The electron repulsion of GeN⁻ from density matrices under an energy cap

GeN⁻ has a bond of 1.68 Å, with z pointing from Ge to N. Ĥ is the Coulomb Hamiltonian of 10 electrons (30 more are frozen) in 8 orbitals: 8σ² 9σ² 10σ² 4π⁴ of Hartree–Fock (RHF) in aug-cc-pVDZ, and the 3 virtual combinations closest to the STO-3G space. Its rounded integrals define a finite-basis problem, not the continuum one. Energies are in mEh, with totals counted from E(RHF) = −2129.731 Eh. The Fock levels are 8σ −762 (72% on N), 9σ −319 (58% on Ge), 10σ −146 (52% on Ge), 4π −115 (62% on N), 5π 407 (63% on Ge) and 11σ 724 (64% on Ge). Percentages are uncertified weights of orbitals on atoms and, below, of vectors in excitations i → a of the RHF determinant (only the largest are listed).

ψ is the lowest of 328 ¹A₁ states (in C₂v), and A is the electron repulsion, Σ1/r_ij over pairs of the 10 active electrons (in Eh). Operators are projected on these states. Enclose ⟨A⟩ in ψ by semidefinite programs over the 352 elements of the one- and two-electron density matrices, given the electron number N, the spin S and an upper bound U on the energy. Bounds are rounded outwards. Widths are taken from the printed bounds; other table entries, intermediate steps and diagnostics use unrounded values.

On the ¹A₁ states, verified factorizations give A₋ = 14.04 ≤ A ≤ A₊ = 23.23. Every state has ⟨O†O⟩ ≥ 0 for O ~ aa (D), a†a† (Q) and a†a (G), and ⟨O†O + OO†⟩ ≥ 0 for aaa (T1) and a†aa (T2). For O ~ a†a that keep its spin and spatial symmetry, the eigenstate ψ also obeys 8 Brillouin equations ⟨[Ĥ, O]⟩ = 0 (B) and, being the lowest, stability, ⟨[O†, [Ĥ, O]]⟩ ≥ 0 (St). So ⟨A⟩ lies between the extremes of A over all density matrices that pass these tests and have ⟨Ĥ⟩ ≤ U; no gap is needed. With U = −112.40, from full CI, verified dual solutions give these intervals, whose widths are in units of 0.219, the distance from RHF's 16.704 to the uncertified true 16.485:
conditions | largest block | seconds | energy ≥ | ⟨A⟩ | width
D and occupations ≤ 2 | 16 | 0.51 | −4543 | [10.08, 20.23] | 46
DQ | 16 | 0.58 | −661 | [14.36, 17.80] | 16
DQG | 24 | 1.5 | −122.1 | [16.19, 16.76] | 2.6
DQG + B | 24 | 1.4 | −122.1 | [16.38, 16.56] | 0.82
DQG + T1 + T2 | 160 | 31 | −113.35 | [16.39, 16.58] | 0.87
DQG + T1 + T2 + B | 160 | 28 | −113.35 | [16.459, 16.506] | 0.21

B removes 68% of the DQG width. It cannot raise the energy bound, since the relaxed set is closed under orbital rotations. T1 and T2 take the distance from that bound to U from 9.7 to 0.95, for which a square-root law predicts a width of 0.57×√(0.95/9.7) ≈ 0.18; it is 0.19. Keeping occupations between 0 and 2, DQG + B gives [16.37, 16.57] without D, [16.22, 16.63] without Q and [14.62, 16.93] without G.

On states of this N and S, with the squares O†O sorted by O's spin, the DQG certificates read, with rounded multipliers, A − 16.19 ⪰ 0.0137(U − Ĥ) + squares, whose mean in ψ includes 75% from singlet G, 10% from singlet Q and 9.3% from triplet G; and 16.76 − A ⪰ 0.0155(U − Ĥ) + squares, whose mean in ψ includes 70% from singlet G, 11% from triplet G and 10% from singlet Q. DQG's extreme one-electron density matrices (uncertified) differ most in:
element | at the minimum | in ψ | at the maximum
4π–5π | 0.099 | 0.020 | −0.059
10σ–11σ | −0.012 | 0.018 | 0.055
8σ–11σ | −0.024 | 0.0004 | 0.021
9σ–11σ | −0.0001 | 0.022 | 0.042
The minimum has |⟨[Ĥ, O]⟩| = 170 for the rotation of 4π into 5π, and a violated doublet T2 condition, led by a†(4π) a(4π) a(5π). The maximum has |⟨[Ĥ, O]⟩| = 160 for the rotation of 4π into 5π, and a violated doublet T2 condition, led by a†(4π) a(4π) a(5π).

Looser caps give these intervals, beside the extremes over genuine states under the same cap:
cap U | all ¹A₁ states (uncertified) | DQG | DQG + B | DQG + B + St
none | – | [14.00, 23.23] | [14.66, 22.81] | [15.12, 18.83]
0 (RHF) | [15.63, 17.55] | [15.57, 17.58] | [16.17, 16.90] | [16.17, 16.90]
−101.8 (CISD) | [16.20, 16.79] | [16.07, 16.90] | [16.35, 16.60] | [16.35, 16.60]
−112.40 (full CI) | [16.478, 16.493] | [16.19, 16.76] | [16.38, 16.56] | [16.38, 16.56]

Under the RHF and CISD caps, DQG + B gives a narrower interval than perfect knowledge of which density matrices belong to states would. With no cap, B and St leave 40% of DQG's interval, and B alone 88%. The RHF value, 16.70401, is first excluded by DQG + B, and DQG + T1 + T2 + B proves that correlation in this space lowers ⟨A⟩ by 0.198 to 0.246 Eh.